Ground-state bootstrap of three capacitively coupled Josephson junctions

Superconducting islands 1, 2 and 3 and the ground, 0, are joined by the junctions 1–0, 2–0 and 3–0. A junction of the default area, 1, has capacitance C and Josephson energy 3, in units of e²/2C. A further capacitance C joins each of 1–2 and 2–3. H = 4nᵀc⁻¹n + V, where c is the capacitance matrix in units of C, nⱼ = −i ∂/∂φⱼ counts Cooper pairs, with no cut-off, and
  V = −3 cos φ₁ − 3 cos φ₂ − 3 cos φ₃.
Bound the ground energy E₀ on both sides.

Bounds, including derived ones, are rounded outwards (lower ones down, upper ones up). Gaps and growth factors come from the printed numbers.

Here c = [2, −1, 0; −1, 3, −1; 0, −1, 2], so the charging energy is 2.5n₁² + 2n₁n₂ + n₁n₃ + 2n₂² + 2n₂n₃ + 2.5n₃². The ground state is invariant under (φ₁, φ₂, φ₃) → (−φ₁, −φ₂, −φ₃) and (φ₁, φ₃) → (φ₃, φ₁). For an angle θ, write i[H, θ] = 2κm with [θ, m] = i, and V′ = i[m, V]. The stationarity of m sin tθ is the recursion 2κt⟨m cos tθ m⟩ = ⟨V′ sin tθ⟩ − ½κt³⟨cos tθ⟩. For instance, at t = 1:
  θ = φ₁: κ = 2.5, m = n₁ + 0.4n₂ + 0.2n₃, V′ = 3 sin φ₁ + 1.2 sin φ₂ + 0.6 sin φ₃
    ⟨m cos θ m⟩ = 0.3 − 0.25⟨cos φ₁⟩ − 0.3⟨cos 2φ₁⟩ − 0.12⟨cos(φ₁ + φ₂)⟩ − 0.06⟨cos(φ₁ + φ₃)⟩ + 0.06⟨cos(φ₁ − φ₃)⟩ + 0.12⟨cos(φ₁ − φ₂)⟩
  θ = φ₂: κ = 2, m = 0.5n₁ + n₂ + 0.5n₃, V′ = 1.5 sin φ₁ + 3 sin φ₂ + 1.5 sin φ₃
    ⟨m cos θ m⟩ = (6 − 4⟨cos φ₂⟩ − 3⟨cos(φ₁ + φ₂)⟩ + 3⟨cos(φ₁ − φ₂)⟩ − 6⟨cos 2φ₂⟩ − 3⟨cos(φ₂ + φ₃)⟩ + 3⟨cos(φ₂ − φ₃)⟩)/16

For a real periodic F, H is the local energy ε = (H exp F)/exp F plus a positive form in the operators ∂ⱼ − ∂ⱼF. Take
  F = 0.5 cos φ₁ + 0.5 cos φ₂ + 0.5 cos φ₃
  ∂₁F = −0.5 sin φ₁
  ∂₂F = −0.5 sin φ₂
  ∂₃F = −0.5 sin φ₃
  ε = −0.875 − 1.75 cos φ₁ − 2 cos φ₂ − 1.75 cos φ₃ + 0.3125 cos 2φ₁ + 0.25 cos(φ₁ + φ₂) + 0.125 cos(φ₁ + φ₃) − 0.125 cos(φ₁ − φ₃) − 0.25 cos(φ₁ − φ₂) + 0.25 cos 2φ₂ + 0.25 cos(φ₂ + φ₃) − 0.25 cos(φ₂ − φ₃) + 0.3125 cos 2φ₃
A sum of squares proves ε ≥ −5.6, so E₀ ≥ −5.6.

At level L, an operator O combines products of up to L of V's exponentials, and of up to L − 1 with one nⱼ. Every state has ⟨O†O⟩ ≥ 0, and the ground state is stationary and has ⟨O†[H, O]⟩ ≥ 0 too. The least and greatest ⟨H⟩ that they allow bound E₀, by exactly checked semidefinite duals. The gap is from the lower bound to the best trial energy, relative to the energy gained from V, −E₀ ≈ 4.08.

L | operators | lower, from ⟨O†O⟩ alone | lower | upper | gap | seconds
1 | 10 | −4.75 | −4.57 | none | 0.12 | 0.1
2 | 46 | −4.153 | −4.096 | −2.61 | 0.0045 | 0.7
3 | 138 | −4.095 | −4.07819 | −3.74 | 1.2×10⁻⁴ | 27

Trial states give E₀ ≤ −3.94 (a product state) and E₀ ≤ −4.07770 (all |nⱼ| ≤ 9). The bootstrap's upper bound can't pass about −4.009, the ground energy with n shifted by (0.5, 0.5, 0.5), whose commutators are the same. With constraints left out at level 2:

restriction | lower | distance from the best trial energy grows by
only multiples of one term's angle | −4.103 | ×1.4
⟨O†[H, O]⟩ ≥ 0 only at level 1, stationarity kept | −4.151 | ×4.0
no product of two exponentials | −4.19 | ×6.1
no new operator uses φ₁ or φ₃ | −4.41 | ×18
no new operator uses φ₂ | −4.23 | ×8.3

The constraints bound other means too. The last two columns are uncertified.

mean of | certified at level 2, with ⟨H⟩ ≤ the trial energy | an optimum of ⟨O†O⟩ ≥ 0 at level 1 | product state
cos φ₁ | [0.655, 0.690] | 0.69 | 0.65
cos φ₂ | [0.701, 0.734] | 0.73 | 0.70
n₁² | [0.297, 0.346] | 0.24 | 0.28
n₁n₂ | [−0.091, −0.063] | −0.061 | 0 within 10⁻⁴

O = 0.5 sin φ₁ − sin φ₂ + 0.5 sin φ₃ has zero mean, ⟨O[H, O]⟩ ≤ 1.215 and ⟨O²⟩ ≥ 0.4, so E₁ − E₀ ≤ 3.038 (diagonalization gives 2.192). Second-order perturbation theory gives −5.85, which is provably too low. The harmonic approximation min V + ½Σω, with min V ≈ −9 and ω ≈ 2.45, 3.46, 4.90, gives −3.595, which is provably too high.